Handy–Bessis bounds for the well x¹² + 5x²

A particle on the whole line has H = ½p² + V, with V = x¹² + 5x² and ħ = m = 1. Bound the lowest level, E₀.

Bounds, including derived ones, are rounded outwards (lower ones down, upper ones up). Widths come from the printed numbers.

The lowest state has no node, so μₜ = ∫xᵗψ dx are the moments of a positive measure. For a test function h, (H − E)h = R with
  R = −0.5h″ + (x¹² + 5x² − E)h.
At E = E₀, ∫Rψ dx = 0. Taking h = xᵗ for even t gives
  μₜ₊₁₂ + 5μₜ₊₂ − Eμₜ − 0.5t(t − 1)μₜ₋₂ = 0
With μ₀ = 1, in terms of E, μ₂, μ₄, μ₆, μ₈ and μ₁₀,
  μ₁₂ = E − 5μ₂
  μ₁₄ = 1 + Eμ₂ − 5μ₄
  μ₁₆ = 6μ₂ + Eμ₄ − 5μ₆
  μ₁₈ = 15μ₄ + Eμ₆ − 5μ₈
  μ₂₀ = 28μ₆ + Eμ₈ − 5μ₁₀

Their Hankel matrix must be positive. For instance,
  μ₈μ₁₂ − μ₁₀² = Eμ₈ − μ₁₀² − 5μ₂μ₈ ≥ 0
  μ₁₀μ₁₄ − μ₁₂² = −E² + μ₁₀ + 10Eμ₂ + Eμ₁₀μ₂ − 5μ₁₀μ₄ − 25μ₂² ≥ 0
Where that fails, some h has R > 0, which the integral above forbids at E₀. At E = 1,
  h = x⁴ − 3x² + 2.8
  h″ = 12x² − 6
  R = x¹⁶ − 3x¹⁴ + 2.8x¹² + 5x⁶ − 16x⁴ + 11x² + 0.2
R is positive, with minimum 0.20 at x = 0. As h > 0 too, the local energy E + R/h exceeds E, and E₀ > 1 (Barta).
At E = 2,
  h = x⁶ − 5x⁴ + 9x² − 5.5
  h″ = 30x⁴ − 60x² + 18
  R = x¹⁸ − 5x¹⁶ + 9x¹⁴ − 5.5x¹² + 5x⁸ − 27x⁶ + 40x⁴ − 15.5x² + 2
R is positive, with minimum 0.22 at x ≈ ±0.506. Here h changes sign at x ≈ ±1.16. Kept only where h < 0, so that hR < 0, the test function is a trial state of energy below E, so E₀ < 2.
The table has the best bounds found as more moments are used, each with an exactly checked h. Diagonalization guides the search for E. The interval's width is relative to the first excitation energy, E₁ − E₀ ≈ 3.49.

moments up to | largest parity block | E₀ | width | seconds
x¹² | 4 | ≥ −0.1 | — | 0.04
x¹⁴ | 4 | ≥ −0.1 | — | 0.05
x¹⁶ | 5 | ≥ 1.1 | — | 0.03
x²⁰ | 6 | [1.582, 1.86] | 0.080 | 0.03
x²⁴ | 7 | [1.6263, 1.6318] | 0.0016 | 0.04
x²⁸ | 8 | [1.62863, 1.6306] | 5.6×10⁻⁴ | 0.05
x³² | 9 | [1.62876, 1.629054] | 8.4×10⁻⁵ | 0.06
x⁴⁰ | 11 | [1.628994, 1.6290065] | 3.6×10⁻⁶ | 0.1

Any positive factor may multiply both the measure and the test function, which changes the recursion. With moments up to x²⁰, and factors scaled to the diagonalized state's size:

factor | E₀ | width
exp(−0.7x²) | [1.620, 1.669] | 0.014
exp(−2x²) | [1.596, 1.638] | 0.012
exp(−4x²) | [1.613, 1.74] | 0.036
exp(−x⁴) | [1.55, 1.84] | 0.083
exp(−2x⁴) | [−13.1, 1.91] | 4.3
exp(−6x⁴) | ≤ 2.4 | —

With the factor exp(−2x²),
  R = −0.5h″ + 4xh′ + (x¹² − 3x² + 2 − E)h
  μₜ₊₁₂ − 3μₜ₊₂ + [2(2t + 1) − E]μₜ − 0.5t(t − 1)μₜ₋₂ = 0
At E = 1.53,
  h = x² + 2.2
  h′ = 2x
  h″ = 2
  R = x¹⁴ + 2.2x¹² − 3x⁴ + 1.87x² + 0.034
R is positive, with minimum 0.034 at x = 0. Also h > 0, so E₀ > 1.53.
At E = 1.68,
  h = x⁶ − 1.5x² − 4.6
  h′ = 6x⁵ − 3x
  h″ = 30x⁴ − 3
  R = x¹⁸ − 1.5x¹⁴ − 4.6x¹² − 3x⁸ + 24.32x⁶ − 10.5x⁴ + 1.32x² + 0.028
R is positive, with minimum 0.028 at x = 0. Here h changes sign at x ≈ ±1.40, so E₀ < 1.68.

moments up to | E₀ with this factor | width | seconds
x¹² | ≥ −0.2 | — | 0.03
x¹⁴ | [1.56, 2.5] | 0.27 | 0.03
x¹⁶ | [1.586, 1.80] | 0.061 | 0.03
x²⁰ | [1.596, 1.638] | 0.012 | 0.04
x²⁴ | [1.6269, 1.638] | 0.0032 | 0.04
x²⁸ | [1.6274, 1.6296] | 6.3×10⁻⁴ | 0.05
x³² | [1.62884, 1.62924] | 1.1×10⁻⁴ | 0.04
x⁴⁰ | [1.628994, 1.629011] | 4.9×10⁻⁶ | 0.07

Together, these bounds put E₀ in [1.628994, 1.6290065].

Perturbation theory about the oscillator 8x², whose lowest state is exp(−2x²), multiplies that state by 1 + h₁ + h₂ + …, with
  h₁ = (1318635x² − 207900x⁴ − 221760x⁶ − 190080x⁸ − 135168x¹⁰ − 81920x¹²)/3932160
Its partial sums, of the terms as rounded, compare with the best bounds on E₀ as follows.

order | energy term | sum | (sum − nearer bound)/(E₁ − E₀)
0 and 1 | ≈ 1.6647 | 1.6647 | 0.010
2 | ≈ −0.1939 | 1.4708 | −0.045
3 | ≈ 12.7060 | 14.1768 | 3.6
4 | ≈ −4525.0085 | −4510.8317 | −1300

Let E* be the lowest level for odd states. With test functions x exp(−2x²) h,
  R = −0.5h″ + (4x − x⁻¹)h′ + (x¹² − 3x² + 6 − E)h
  μₜ₊₁₂ − 3μₜ₊₂ + [2(2t + 3) − E]μₜ − 0.5t(t + 1)μₜ₋₂ = 0
  μ₁₂ = −6 + E + 3μ₂
  μ₁₄ = 3 − 14μ₂ + Eμ₂ + 3μ₄
  μ₁₆ = 10μ₂ − 22μ₄ + Eμ₄ + 3μ₆
At E = 4.9,
  h = x⁸ − 6x⁶ + 3x⁴ + 20x² + 56
  h′ = 8x⁷ − 36x⁵ + 12x³ + 40x
  h″ = 56x⁶ − 180x⁴ + 36x² + 40
  R = x²⁰ − 6x¹⁸ + 3x¹⁶ + 20x¹⁴ + 56x¹² − 3x¹⁰ + 51.1x⁸ − 195.6x⁶ + 117.3x⁴ − 16x² + 1.6
R is positive, with minimum 0.74 at x ≈ ±0.838. Also h > 0, so E* > 4.9.
At E = 5.26,
  h = x⁶ − 1.2x² − 4.4
  h′ = 6x⁵ − 2.4x
  h″ = 30x⁴ − 2.4
  R = x¹⁸ − 1.2x¹⁴ − 4.4x¹² − 3x⁸ + 24.74x⁶ − 17.4x⁴ + 2.712x² + 0.344
R is positive, with minimum 0.13 at x ≈ ±0.652. Here h changes sign at x ≈ ±1.37, so E* < 5.26.
Moments up to x⁴⁰ put E* in [5.117234, 5.11731], and E* − E₀ in [3.4882275, 3.4883160].